Ground-state positivity for the XY model on a star with four arms

Each site has a spin ½ with Pauli matrices X, Y, Z, and a string is a product of these. Without a trial state, bound ⟨O⟩ from below in every ground state, for
  (a) H = 3X₁X₂ + 3X₁X₃ + 3X₁X₄ + 3X₁X₅ + 2Y₁Y₂ + 2Y₁Y₃ + 2Y₁Y₄ + 3Y₁Y₅
    O = −Y₁Y₃
  (b) H = −X₁X₂ − X₁X₃ − X₁X₄ − X₁X₅ − 2Y₁Y₂ − 2Y₁Y₃ − 2Y₁Y₄ − 2Y₁Y₅
    O = Y₁Y₃
  (c) H = 2X₁X₂ + 3X₁X₃ + 2X₁X₄ + 3X₁X₅ + 2Y₁Y₂ + 2Y₁Y₃ + 2Y₁Y₄ + 2Y₁Y₅
    O = −Y₁Y₄

Lower bounds are rounded down. Percentages come from the rounded numbers as printed.

(a) No operator A can lower a ground state's energy E₀, so ⟨A†[H, A]⟩ = ⟨A†(H − E₀)A⟩ ≥ 0. Write Re for the Hermitian part. Take
  A₁ = 5X₃ + iY₁Z₃
    [H, A₁] = −6Z₁X₂Z₃ − 6Z₁Z₃X₄ − 6Z₁Z₃X₅ − 20iY₁Z₃ − 4X₃
    Re(A₁†[H, A₁]) = −40 − 6X₁X₂ − 6X₁X₄ − 6X₁X₅ − 104Y₁Y₃
Let W = 7Re(A₁†[H, A₁]), and compare it with O term by term:
operator | coefficient in W | in 728·O
Y₁Y₃ | 7·(−104) = −728 | −728
X₁X₂ | 7·(−6) = −42 | 0
X₁X₄ | 7·(−6) = −42 | 0
X₁X₅ | 7·(−6) = −42 | 0
1 | 7·(−40) = −280 | 0
So 728·O = W + 280 + 42X₁X₂ + 42X₁X₄ + 42X₁X₅. As ⟨W⟩ ≥ 0 and no string's mean exceeds 1 in size, ⟨O⟩ ≥ (280 − 42 − 42 − 42)/728 = 11/52 ≥ 0.2115.

Numerically (uncertified) the least mean is 0.316, of which the bound proves 67%.

(b) Squares have nonnegative means in any state. Take
  A₁ = 7X₃ − 4iY₁Z₃
    [H, A₁] = −8Z₁X₂Z₃ − 8Z₁Z₃X₄ − 8Z₁Z₃X₅ + 28iY₁Z₃ − 16X₃
    Re(A₁†[H, A₁]) = −224 + 32X₁X₂ + 32X₁X₄ + 32X₁X₅ + 260Y₁Y₃
  A₂ = 8 − 5Y₁Y₃ − 2X₁X₂ − 2X₁X₄ − 2X₁X₅
    A₂² = 101 − 80Y₁Y₃ − 32X₁X₂ − 32X₁X₄ − 32X₁X₅ + 8X₂X₄ + 8X₂X₅ + 8X₄X₅
Let W = Re(A₁†[H, A₁]) + A₂²:
operator | in W | in 180·O
Y₁Y₃ | 260 − 80 = 180 | 180
X₁X₂ | 32 − 32 = 0 | 0
X₁X₄ | 32 − 32 = 0 | 0
X₁X₅ | 32 − 32 = 0 | 0
X₂X₄ | 8 | 0
X₂X₅ | 8 | 0
X₄X₅ | 8 | 0
1 | −224 + 101 = −123 | 0
So 180·O = W + 123 − 8X₂X₄ − 8X₂X₅ − 8X₄X₅. Thus ⟨O⟩ ≥ (123 − 8 − 8 − 8)/180 = 0.55.

Numerically the least mean is 0.952, of which the bound proves 58%.

(c) Take
  A₁ = 4X₄ + iY₁Z₄
    [H, A₁] = −4Z₁X₂Z₄ − 6Z₁X₃Z₄ − 6Z₁Z₄X₅ − 16iY₁Z₄ − 4X₄
    Re(A₁†[H, A₁]) = −32 − 4X₁X₂ − 6X₁X₃ − 6X₁X₅ − 68Y₁Y₄
  A₂ = 1 + 3Y₁Y₄ − iZ₁X₂Y₄ − iZ₁X₃Y₄ − iZ₁Y₄X₅
    A₂†A₂ = 13 + 6Y₁Y₄ + 6X₁X₂ + 6X₁X₃ + 6X₁X₅ + 2X₂X₃ + 2X₂X₅ + 2X₃X₅
Let W = 3Re(A₁†[H, A₁]) + 2A₂†A₂:
operator | in W | in 192·O
Y₁Y₄ | 3·(−68) + 2·6 = −192 | −192
X₁X₂ | 3·(−4) + 2·6 = 0 | 0
X₁X₃ | 3·(−6) + 2·6 = −6 | 0
X₁X₅ | 3·(−6) + 2·6 = −6 | 0
X₂X₃ | 2·2 = 4 | 0
X₂X₅ | 2·2 = 4 | 0
X₃X₅ | 2·2 = 4 | 0
1 | 3·(−32) + 2·13 = −70 | 0
So 192·O = W + 70 + 6X₁X₃ + 6X₁X₅ − 4X₂X₃ − 4X₂X₅ − 4X₃X₅. Thus ⟨O⟩ ≥ (70 − 6 − 6 − 4 − 4 − 4)/192 = 23/96 ≥ 0.2395.

Numerically the least mean is 0.380, of which the bound proves 63%.